From density inequalities to an energy bound: Cf¹⁷⁺

The californium ion Cf¹⁷⁺ has 81 electrons and a fixed nucleus, with H = Σᵢ(−½∇ᵢ² − 98/rᵢ) + W (continuum, nonrelativistic, atomic units), where W sums 1/rᵢⱼ over 3240 pairs. A state with density ρ has kinetic energy T ≥ K∫ρ^(5/3) with K = 2.235 (Lieb–Thirring, with Frank, Hundertmark, Jex and Nam's constant), and ⟨W⟩ ≥ D(ρ) − C∫ρ^(4/3) with C = 1.68 (Lieb–Oxford), where D is the Hartree energy. Use them to bound Cf¹⁷⁺'s lowest energy E.

Bounds are rounded outwards (lower ones down, upper ones up). Gaps and percentages come from the printed numbers.

The Hartree–Fock determinant [Xe] 4f¹⁴ 5d¹⁰ 5f³ ⁴I° gives E ≤ −29733. It has T = 29733 against K∫ρ^(5/3) = 22144, and a repulsion 467 below its Hartree energy against the allowance C∫ρ^(4/3) = 1023 (ρ spherically averaged). So Lieb–Thirring gives away 7589, or 26% of T, and Lieb–Oxford 556.

Without W, Lieb–Thirring gives E ≥ −1.471 × 98² × 81^(1/3) ≥ −61127, where the exact shells give −98²(2/2 + 8/8 + 18/18 + 32/32 + 21/50) ≥ −42450. To keep W, use D(ρ) ≥ ∫Vρ − D(σ), which drops D(ρ − σ) ≥ 0. Here σ is a sum of Gaussians of charges q and radii a, with the potential V = Σq erf(r/a)/r. Then E ≥ 81μ − D(σ) + ∫min[Kρ^(5/3) − Cρ^(4/3) − (98/r − V + μ)ρ], minimized over ρ at each point. With (q, a) = (1.6, 0.0078), (9.3, 0.037), (28.1, 0.12), (41.5, 0.35) and μ = −19, E ≥ −44979. That is still 2529 below the bare shells.

Instead, apply Lieb–Thirring only to a share ε of T, just to tame the concave term, and keep the rest exact. As f(ρ) = εKρ^(5/3) − Cρ^(4/3) ≥ −C²ρ/(4εK), that costs about εT + 81C²/(4εK) = 29733ε + 25.6/ε, which suggests ε ≈ 0.029. The full bound is best at ε = 0.029, which leaves 81 electrons in h = −0.4855∇² − 98/r + V − C²/(0.116K), a shift of about 10.9. Then (q, a) = (1.2, 0.0086), (4.9, 0.033), (13.9, 0.088), (32.9, 0.23), (28.2, 0.59) gives D(σ) ≤ 10668.42 (the unrounded sum of self-energies near 66.8, 290, 876, 1877, 538 and cross terms near 195, 213, 194, 64.7, 818, 783, 264, 2095, 741, 1653) and, per electron, the lower bounds 1s² −4320.85, 2s² −772.27, 2p⁶ −748.18, 3s² −213.37, 3p⁶ −201.69, 3d¹⁰ −180.07, 4s² −71.11, 4p⁶ −65.69, 4d¹⁰ −55.61, 4f¹⁴ −41.60, 5s² −32.24, 5p⁶ −30.04, 5d¹⁰ −26.14, 5f³ −21.39, so E ≥ −20358.05 − 10668.42 ≥ −31027.

A better line under f is a tangent to its convex envelope g, taken at the local value of σ: f(ρ) ≥ g(σ) + g′(σ)(ρ − σ). For ε = 0.042, g = f above ρ = (C/(2εK))³ = 717, where the determinant has about 22 electrons. Now h = −0.479∇² − 98/r + V + g′(σ), with (q, a) = (0.14, 0.0044), (1.2, 0.01), (5.1, 0.035), (14, 0.09), (32.6, 0.23), (28.1, 0.58). The tables give its terms at a few radii (adding V's parts as rounded), and then its filled levels beside the unscreened ones.

r | σ | V | g′(σ)
0.01 | 105000 | 14 + 101 + 160 + 175 + 160 + 55 = 665 | 243
0.03 | 13900 | 5 + 40 + 132 + 169 + 159 + 55 = 560 | 36.6
0.1 | 1430 | 1 + 12 + 51 + 124 + 150 + 54 = 392 | −5.38
0.3 | 108 | 0.5 + 4.0 + 17.0 + 46.7 + 101.6 + 50.2 = 220.0 | −7.52
1 | 1.32 | 0.1 + 1.2 + 5.1 + 14.0 + 32.6 + 27.7 = 80.7 | −7.52

subshell | electrons | −98²/(1.916n²) | determinant's orbital energy | level ≥
1s | 2 | −5013 | −4249 | −4167.07
2s | 2 | −1253 | −763 | −751.36
2p | 6 | −1253 | −740 | −730.48
3s | 2 | −557 | −208 | −207.08
3p | 6 | −557 | −197 | −196.58
3d | 10 | −557 | −175 | −176.73
4s | 2 | −313 | −64.7 | −66.90
4p | 6 | −313 | −59.2 | −61.82
4d | 10 | −313 | −48.8 | −52.17
4f | 14 | −313 | −34.3 | −38.53
5s | 2 | −201 | −23.7 | −28.62
5p | 6 | −201 | −21.4 | −26.53
5d | 10 | −201 | −17.0 | −22.75
5f | 3 | −201 | −12.0 | −18.07

With D(σ) ≤ 10779.30 (the unrounded sum of self-energies near 1.78, 57.4, 296, 869, 1843, 543 and cross terms near 17.4, 22.8, 24.5, 22.4, 7.65, 190, 209, 192, 65.6, 834, 806, 278, 2085, 756, 1657) and ∫[σg′(σ) − g(σ)] ≤ 358.84, E ≥ −19644.65 − 10779.30 − 358.84 ≥ −30783. Other shares, with σ refitted, give:

ε | constant shift: E ≥ | tangent: E ≥ | gain
0.01 | −32123 | −32115 | 8
0.02 | −31147 | −31071 | 76
0.08 | −32135 | −30969 | 1166
0.2 | −36716 | −31954 | 4762

Evaluating each step in the determinant splits the gap (uncertified):

step | constant, ε = 0.029 | tangent, ε = 0.042
Lieb–Oxford | 556 | 556
Lieb–Thirring on εT | 220 | 319
replacing f by a line | 501 | 163
D(ρ − σ) | 2 | 3
the rest (orbital relaxation, mesh and rounding) | 15 | 9

The pointwise, constant and tangent bounds miss the determinant by 51%, 4.4% and 3.5% of its energy. In the last, Lieb–Oxford causes 53% of the gap. The bound −30783 closes 92% of the bare shells' gap. Onsager's smearing, which needs no share of T, gives the best bound, E ≥ −30184. The pointwise, constant and tangent bounds took 0.5, 1 and 8 seconds, but the constant one started from the σ of Onsager's bound, which took 7.